A Jastrow factor for the transverse-field Ising model on a tree of five sites

Each site has a spin ½ with Pauli matrices X, Y, Z, and a string is a product of these. Enclose the lowest eigenvalue E₀ of
  (a) H = Z₁Z₂ + Z₂Z₃ + 2Z₂Z₄ + 2Z₄Z₅ − 2X₁ − 4X₂ − 2X₃ − 4X₄ − 3X₅
  (b) H = Z₁Z₂ + Z₂Z₃ + 3Z₂Z₄ + Z₄Z₅ − 2X₁ − 2X₂ − 2X₃ − 2X₄ − 5X₅

Bounds are rounded outwards (lower ones down, upper ones up). Percentages come from the rounded numbers as printed.

(a) Call a bond broken if its ZZ term is positive, and let ψ be the product of a factor x for each broken bond. No off-diagonal element of H is positive, so the least value of Hψ/ψ is a lower bound (Barta). Flipping a spin multiplies ψ by x for each of its bonds that breaks, and by 1/x for each that heals. Divide the size of each ZZ coupling into shares for its first and second site. Then Hψ/ψ is a sum over sites of a field term, the coefficient of X times those factors, and a bond term, the shares of the broken bonds minus those of the others. Each site can be minimized separately. Take
bond | x | shares of its two sites
1–2 | 4/5 | 1/4, 3/4
2–3 | 4/5 | 3/4, 1/4
2–4 | 4/5 | 5/4, 3/4
4–5 | 3/4 | 5/4, 3/4
Each line names a site's bonds, and gives its field term plus its bond term for every pattern, in binary order with 1 for broken (00, 01, 10, 11 for two bonds):
  sites 1 (1–2) and 3 (2–3), x = (4/5), shares (1/4): −8/5 − 1/4, −5/2 + 1/4; least −9/4
  site 2 (1–2, 2–3, 2–4), x = (4/5, 4/5, 4/5), shares (3/4, 3/4, 5/4): −256/125 − 11/4, −16/5 − 1/4, −16/5 − 5/4, −5 + 5/4, −16/5 − 5/4, −5 + 5/4, −5 + 1/4, −125/16 + 11/4; least −81/16
  site 4 (2–4, 4–5), x = (4/5, 3/4), shares (3/4, 5/4): −12/5 − 2, −64/15 + 1/2, −15/4 − 1/2, −20/3 + 2; least −14/3
  site 5 (4–5), x = (3/4), shares (3/4): −9/4 − 3/4, −4 + 3/4; least −13/4
So E₀ ≥ −9/4 − 81/16 − 9/4 − 14/3 − 13/4 = −839/48 ≥ −17.4792.

For an upper bound, take these blocks side by side (unnormalized, with Z = 1 on ↑):
  |↑⟩ + |↓⟩ on site 1, with ⟨X₁⟩ = 1, ⟨Z₁⟩ = 0
  3|↑↑↑⟩ + 4|↑↑↓⟩ + 5|↑↓↑⟩ + 4|↑↓↓⟩ + 4|↓↑↑⟩ + 5|↓↑↓⟩ + 4|↓↓↑⟩ + 3|↓↓↓⟩ on sites 2, 4 and 5, with ⟨X₂⟩ = ⟨X₅⟩ = 32/33, ⟨Z₂⟩ = 0, ⟨X₄⟩ = 31/33, ⟨Z₂Z₄⟩ = ⟨Z₄Z₅⟩ = −8/33
  |↑⟩ + |↓⟩ on site 3, with ⟨X₃⟩ = 1, ⟨Z₃⟩ = 0
A term's mean is the product of its parts' means in the blocks. This gives ⟨H⟩ = 2·(−8/33) + 2·(−8/33) − 2 − 4·(32/33) − 2 − 4·(31/33) − 3·(32/33) = −512/33 ≤ −15.5151.

Hence −17.4792 ≤ E₀ ≤ −15.5151, a gap of 13% of the trial energy's depth below the spectrum's mean (at 0). Numerically (uncertified) E₀ ≈ −15.7131, so the lower bound has 90% of the slack.

(b) Take
bond | x | shares of its two sites
1–2 | 3/4 | 1/2, 1/2
2–3 | 3/4 | 1/2, 1/2
2–4 | 3/5 | 7/4, 5/4
4–5 | 6/7 | 1/4, 3/4
The site terms are
  sites 1 (1–2) and 3 (2–3), x = (3/4), shares (1/2): −3/2 − 1/2, −8/3 + 1/2; least −13/6
  site 2 (1–2, 2–3, 2–4), x = (3/4, 3/4, 3/5), shares (1/2, 1/2, 7/4): −27/40 − 11/4, −15/8 + 3/4, −6/5 − 7/4, −10/3 + 7/4, −6/5 − 7/4, −10/3 + 7/4, −32/15 − 3/4, −160/27 + 11/4; least −137/40
  site 4 (2–4, 4–5), x = (3/5, 6/7), shares (5/4, 1/4): −36/35 − 3/2, −7/5 − 1, −20/7 + 1, −35/9 + 3/2; least −177/70
  site 5 (4–5), x = (6/7), shares (3/4): −30/7 − 3/4, −35/6 + 3/4; least −61/12
So E₀ ≥ −13/6 − 137/40 − 13/6 − 177/70 − 61/12 ≥ −15.3703.

For an upper bound, start from the state with X₁ = X₂ = X₃ = X₄ = X₅ = 1. With c = cos θ and s = sin θ, U = exp(iθG/2) has U†PU = cP + i·sPG if P anticommutes with G. Apply U in turn for
  G = Z₂Y₄, c₁ = 4/5, s₁ = −3/5
  G = Z₂Y₃, c₂ = 24/25, s₂ = −7/25
  G = Y₁Z₂, c₃ = 24/25, s₃ = −7/25
Only products of the fixed strings have nonzero means in the starting state, so ⟨Z₁Z₂⟩ = s₃ = −7/25, ⟨Z₂Z₃⟩ = s₂ = −7/25, ⟨Z₂Z₄⟩ = s₁ = −3/5, ⟨Z₄Z₅⟩ = 0, ⟨X₁⟩ = c₃ = 24/25, ⟨X₂⟩ = c₁c₂c₃ = 2304/3125, ⟨X₃⟩ = c₂ = 24/25, ⟨X₄⟩ = c₁ = 4/5, ⟨X₅⟩ = 1. This gives ⟨H⟩ = −7/25 − 7/25 + 3·(−3/5) − 2·(24/25) − 2·(2304/3125) − 2·(24/25) − 2·(4/5) − 5 ≤ −14.2745.

Hence −15.3703 ≤ E₀ ≤ −14.2745, a gap of 7.7% of the trial energy's depth below the spectrum's mean (at 0). Numerically E₀ ≈ −14.3756, so the lower bound has 91% of the slack.